Squares of differential operators for a position-dependent mass

(a) On the line, with p = −i d/dx, let H = 4px²p + p² + 2x⁴ + (1/2)x. Enclose E₀, the infimum of ⟨H⟩.
(b) As in (a), with H = 4px²p + p² + 3x⁴ + (1/2)x.
(c) As in (a), with H = 4px²p + p² + 4x⁴ + (1/2)x.

Bounds are rounded outwards (lower ones down, upper ones up). Gaps and percentages come from the rounded numbers as printed.

(a) H is real, so take ψ real. Products are reduced by parts: ∫fψψ′ = −½∫f′ψ².

The squares
  2‖x²ψ − (1/10)ψ′ − (2/5)ψ‖² = ⟨(1/50)p² + 2x⁴ − (8/5)x² + (2/5)x + 8/25⟩
  4‖xψ′‖² = ⟨4px²p⟩
  (49/50)‖ψ′ + (60/49)xψ + (1/49)ψ‖² = ⟨(49/50)p² + (72/49)x² + (12/245)x − 2939/2450⟩
  (32/245)‖xψ + (25/128)ψ‖² = ⟨(32/245)x² + (5/98)x + 125/25088⟩
add up to ⟨H − 2239/2560⟩, so E₀ ≥ 2239/2560 > 0.87.

Mixing xψ′ into the squares does better:
  2‖x²ψ + (7/5)xψ′ + (1/2)ψ‖² = ⟨(98/25)px²p + 2x⁴ − (32/5)x² − 9/10⟩
  (2/25)‖xψ′ − (5/4)xψ + (5/8)ψ‖² = ⟨(2/25)px²p + (1/8)x² + (3/40)x − 3/160⟩
  ‖ψ′ + (5/2)xψ + (7/80)ψ‖² = ⟨p² + (25/4)x² + (7/16)x − 15951/6400⟩
  (1/40)‖xψ − (1/4)ψ‖² = ⟨(1/40)x² − (1/80)x + 1/640⟩
These add up to ⟨H − 21821/6400⟩, so E₀ ≥ 21821/6400 > 3.40.

The state e^(−x²) has ⟨px²p⟩ = 3/4, ⟨p²⟩ = 1, ⟨x⁴⟩ = 3/16 and ⟨x⟩ = 0, so E₀ ≤ 3 + 1 + 3/8 = 35/8 < 4.38.

So 3.40 ≤ E₀ ≤ 4.38, a gap of 45% of the height above the least value of H's Weyl symbol (2.17). Numerically (uncertified) E₀ ≈ 4.021. On the same scale the lower bounds 0.87 and 3.40 miss it by 145% and 29%, and the upper by 17%.

(b) The squares
  3‖x²ψ − (1/36)ψ′ − (7/18)ψ‖² = ⟨(1/432)p² + 3x⁴ − (7/3)x² + (1/6)x + 49/108⟩
  4‖xψ′‖² = ⟨4px²p⟩
  (431/432)‖ψ′ + (648/431)xψ + (58/431)ψ‖² = ⟨(431/432)p² + (972/431)x² + (174/431)x − 68981/46548⟩
  (101/1293)‖xψ − (91/202)ψ‖² = ⟨(101/1293)x² − (91/1293)x + 8281/522372⟩
add up to ⟨H − 409/404⟩, so E₀ ≥ 409/404 > 1.01.

Mixing xψ′ into the squares does better:
  3‖x²ψ + (17/15)xψ′ + (1/60)ψ′ + (11/30)ψ‖² = ⟨(289/75)px²p + (17/150)pxp + (1/1200)p² + 3x⁴ − 8x² − (1/10)x − 253/300⟩
  (11/75)‖xψ′ − (17/44)ψ′ − (15/22)xψ + (4/11)ψ‖² = ⟨(11/75)px²p − (17/150)pxp + (289/13200)p² + (3/44)x² + (7/55)x − 479/6600⟩
  (43/44)‖ψ′ + (243/86)xψ + (17/215)ψ‖² = ⟨(43/44)p² + (59049/7568)x² + (4131/9460)x − 260647/94600⟩
  (89/688)‖xψ + (62/445)ψ‖² = ⟨(89/688)x² + (31/860)x + 961/382700⟩
These add up to ⟨H − 32651/8900⟩, so E₀ ≥ 32651/8900 > 3.66.

The state e^(−x²) has ⟨px²p⟩ = 3/4, ⟨p²⟩ = 1, ⟨x⁴⟩ = 3/16 and ⟨x⟩ = 0, so E₀ ≤ 3 + 1 + 9/16 = 73/16 < 4.57.

So 3.66 ≤ E₀ ≤ 4.57, a gap of 38% of the height above the least value of H's Weyl symbol (2.39). Numerically (uncertified) E₀ ≈ 4.258. On the same scale the lower bounds 1.01 and 3.66 miss it by 136% and 25%, and the upper by 13%.

(c) The squares
  4‖x²ψ − (1/48)ψ′ − (7/24)ψ‖² = ⟨(1/576)p² + 4x⁴ − (7/3)x² + (1/6)x + 49/144⟩
  4‖xψ′‖² = ⟨4px²p⟩
  (575/576)‖ψ′ + (864/575)xψ + (82/575)ψ‖² = ⟨(575/576)p² + (1296/575)x² + (246/575)x − 122519/82800⟩
  (137/1725)‖xψ − (163/274)ψ‖² = ⟨(137/1725)x² − (163/1725)x + 26569/945300⟩
add up to ⟨H − 609/548⟩, so E₀ ≥ 609/548 > 1.11.

Mixing xψ′ into the squares does better:
  4‖x²ψ + (31/32)xψ′ + (5/16)ψ‖² = ⟨(961/256)px²p + 4x⁴ − (73/8)x² − 105/128⟩
  (63/256)‖xψ′ − (16/63)xψ + (2/3)ψ‖² = ⟨(63/256)px²p + (1/63)x² + (1/24)x − 7/128⟩
  ‖ψ′ + 3xψ + (3/40)ψ‖² = ⟨p² + 9x² + (9/20)x − 4791/1600⟩
  (55/504)‖xψ + (21/550)ψ‖² = ⟨(55/504)x² + (1/120)x + 7/44000⟩
These add up to ⟨H − 340491/88000⟩, so E₀ ≥ 340491/88000 > 3.86.

The state e^(−x²) has ⟨px²p⟩ = 3/4, ⟨p²⟩ = 1, ⟨x⁴⟩ = 3/16 and ⟨x⟩ = 0, so E₀ ≤ 3 + 1 + 3/4 = 19/4 = 4.75.

So 3.86 ≤ E₀ ≤ 4.75, a gap of 35% of the height above the least value of H's Weyl symbol (2.56). Numerically (uncertified) E₀ ≈ 4.442. On the same scale the lower bounds 1.11 and 3.86 miss it by 130% and 23%, and the upper by 12%.